Weighted clusters for the spin-1/2 Heisenberg model in a field on the triangular kagome lattice, J = (1, 1), h = 2

Spins 1/2 sit on the infinite triangular kagome lattice (a kagome lattice with a small triangle set into each triangle). Its 2D cell has nine sites (A1 to A3, B1 to B6), and B5(0,−1) is B5 shifted by (0,−1) cells. Each cell's 18 bonds form two symmetry classes:
class 1, J₁ = 1: A1–B1, A1–B3, A1–B5(0,−1), A1–B6(0,−1), A2–B1, A2–B2, A2–B4, A2–B5, A3–B2, A3–B3, A3–B4(−1,0), A3–B6(−1,0) (making a connected net)
class 2, J₂ = 1: B1–B2, B1–B3, B2–B3, B4–B5, B4–B6, B5–B6 (making triangles)
H = Σ J Sᵢ·Sⱼ − h Σ Sᶻᵢ counts each bond once, with h = 2 and ħ = 1. Bound the ground-state energy per site, e.

Bounds are rounded outwards (lower ones down, upper ones up), and a tiny safety margin can shift even round values. Gaps and percentages come from the printed numbers.

Let c₁, c₂ be the means of ⟨S·S⟩ over each class and m(A), m(B) those of ⟨Sᶻ⟩ over each letter's sites. Then e = (4/3)c₁ + (2/3)c₂ − (2/3)m(A) − (4/3)m(B). Let each bond take the field 0.5 |J| from an A site and 0.5 |J| from a B site. One bond splits by its total Sᶻ, with levels −0.75, 0.25, −0.25, 0.75. Term by term, e ≥ −2 × 0.75 = −1.5000.

Any state bounds e from above. These repeat a unit along the given cell vectors, perhaps with commuting or disjoint gates on top, so that interval arithmetic can evaluate them on the infinite lattice.
optimized unit | repeated by | e ≤
nine unentangled spins | (1,0) (0,1) | −0.5833
nine spins with 18 commuting gates exp(−iθSᶻSᶻ), one a bond, in local axes | (1,0) (0,1) | −0.6560
one 16-site and one 11-site cluster | (1,1) (1,−2) | −0.6739
one 10-site and one 8-site cluster joined by two 4-site and two 3-site gates | (1,0) (1,−2) | −0.6862

For Anderson's cluster bound, spread one cell's total couplings, 12 for c₁, 6 for c₂, −6 for m(A) and −12 for m(B), over the matching terms in a cluster, to make an operator W. Averaged over its symmetry copies, ⟨W⟩ = 9e in the ground state, so e ≥ λ/9 for its lowest eigenvalue λ. The weights can be tuned, and other terms added with weights that cancel over equivalent places, since neither changes that average. These are six of 50 clusters tried with tuned weights, each the best trade-off of bound and simplicity in its size range, except IV, picked as a weaker contrast:
I, B1 with its four neighbours: B1, B2, B3, A1, A2
II, A1 with its four neighbours and two further sites: A1, B1, B3, B5(0,−1), B6(0,−1), B2, A2
III, B1 with its four neighbours and four further sites: B1, B2, B3, A3, B4(−1,0), B6(−1,0), B5(−1,0), A1, A2
IV, A1 with its four neighbours and four further sites: A1, B1, B3, B5(0,−1), B6(0,−1), A2, A3, A2(0,−1), A3(1,−1)
V, a class-2 triangle with its three neighbours and six further sites: B1, B2, B3, A1, A2, A3, B4, B5, B4(−1,0), B5(0,−1), B6(−1,0), B6(0,−1)
VI, B1 with its four neighbours and nine further sites: B1, B2, B3, A3, A1, A2, B4, B6(0,−1), B5, B5(0,−1), B4(−1,0), B6(−1,0), A3(1,0), A3(1,−1)

The table has certified lower bounds on e, with the number of free weights in brackets. The gap is from a row's best bound to the best trial state's energy, relative to that energy's magnitude, 0.6862.
cluster | sites | bonds by class | equal weights | tuned weights | added pair terms | added three-site terms | gap | seconds
I | 5 | 4+3 | −0.7989 | −0.7706 (3) | −0.7685 (7) | −0.7610 (13) | 11% | 0.2
II | 7 | 6+4 | −0.8361 | −0.7403 (13) | −0.7350 (37) | −0.7231 (100) | 5.4% | 0.7
III | 9 | 8+6 | −0.8415 | −0.7253 (10) | −0.7194 (30) | −0.7161 (92) | 4.4% | 2
IV | 9 | 8+2 | −0.8901 | −0.8334 (2) | −0.8334 (6) | −0.8334 (12) | 21% | 0.9
V | 12 | 12+6 | −0.7416 | −0.7167 (3) | −0.7153 (7) | −0.7145 (16) | 4.1% | 3
VI | 14 | 14+6 | −0.8275 | −0.7155 (15) | −0.7138 (73) | not run | 4.0% | 29
On VI, tuned weights close 79% of the gap from −0.8275 and added pair terms 1.2%. The 7 sites of II beat the 9 of IV by 0.1103.

Number the sites of V from 1 to 12. Each row's terms share its weight evenly.
for | terms | equal weight | mean in a ground state of that W | tuned weight
c₁ | 1–4, 1–5, 2–5, 2–6, 3–4, 3–6 | 6 | −0.163 | 9.1
c₁ | 4–10, 4–12, 5–7, 5–8, 6–9, 6–11 | 6 | −0.096 | 2.9
c₂ | 1–2, 1–3, 2–3 | 3 | −0.208 | 5
c₂ | 7–8, 9–11, 10–12 | 3 | −0.417 | 1
m(A) | 4, 5, 6 | −6 | 0.289 | −6
m(B) | 1, 2, 3 | −4 | 0.092 | −9.9
m(B) | 7, 8, 9, 10, 11, 12 | −8 | 0.143 | −2.1
Equal weights let c₂ be −0.417 on 7–8 but −0.208 on the equivalent 1–2. Tuning gives these two terms the weights 0.33 and 1.7, and both means become 0.081 in a mixture of the tuned W's lowest states. For total Sᶻ = 1, 2, 3, 4, 5, W's lowest levels are −6.2184, −6.4408, −6.4524, −6.3711, −5.7231, and no other sector goes below the least of them. With these rounded weights, interval Cholesky factorization proves W ≥ −6.4524, so e ≥ −0.7170. The table's −0.7167 comes from a separate certificate, with the weights tuned to seven decimals.

That optimum still tells apart operators that the lattice makes equivalent. Added terms equalize the set below, the best of up to four tried, using one of the four further free weights.
added terms | mean beforehand | weight
SˣSˣ + SʸSʸ on 1–2, 1–3, 2–3 | −0.002 | −1.59
SˣSˣ + SʸSʸ on 7–8, 9–11, 10–12 | 0.008 | 1.59
The seven earlier weights are now 8.88, 3.12, 6.4, −0.4, −6, −10.82, −1.18. With this rounding, W ≥ −6.4382, so e ≥ −0.7154, a gain of 0.0016. The table's −0.7153 comes from a separate certificate, with all seven free weights tuned to seven decimals.

The best lower bound is the table's entry for VI with added pair terms, whose certificate isn't printed. So −0.7138 ≤ e ≤ −0.6862, which is 0.1029 to 0.1305 below the unentangled state's −0.5833. Diagonalizing 9 sites with periods (1,0) (0,1) gives an uncertified −0.7095.
uncertified mean | optimum of cluster VI | best trial state | difference × coefficient in e
c₁ | −0.2359 | −0.2475 | −0.0155
c₂ | 0.0698 | 0.1557 | 0.0573
m(A) | 0.0328 | −0.0435 | 0.0509
m(B) | 0.3180 | 0.3668 | −0.0651
The last column adds up to 0.0276, which is cluster VI's gap.

Retuning cluster V, without added terms, at other values of h gives these bounds, beside its uncertified means:
h | e ≥ | c₁ | c₂ | m(A) | m(B)
0.5 | −0.4767 | −0.22 | −0.25 | 0.11 | 0.02
1 | −0.5247 | −0.26 | −0.01 | −0.02 | 0.26
1.5 | −0.6151 | −0.28 | 0.07 | −0.04 | 0.31
2.5 | −0.8428 | −0.16 | 0.10 | 0.14 | 0.35
3 | −1.0001 | 0.08 | 0.10 | 0.38 | 0.40
4 | −1.5001 | 0.25 | 0.25 | 0.50 | 0.50
Used as a trial state at another h, the original ground state has energy e + (−(1/3)m(A) − (2/3)m(B))(h − 2), which can't be below that row's bound. Since e ≤ −0.6862, h = 2.5 gives (1/3)m(A) + (2/3)m(B) ≤ (−0.8428 + 0.6862)/(−0.5) ≤ 0.314 and h = 1 gives (1/3)m(A) + (2/3)m(B) ≥ (−0.5247 + 0.6862)/1 ≥ 0.161.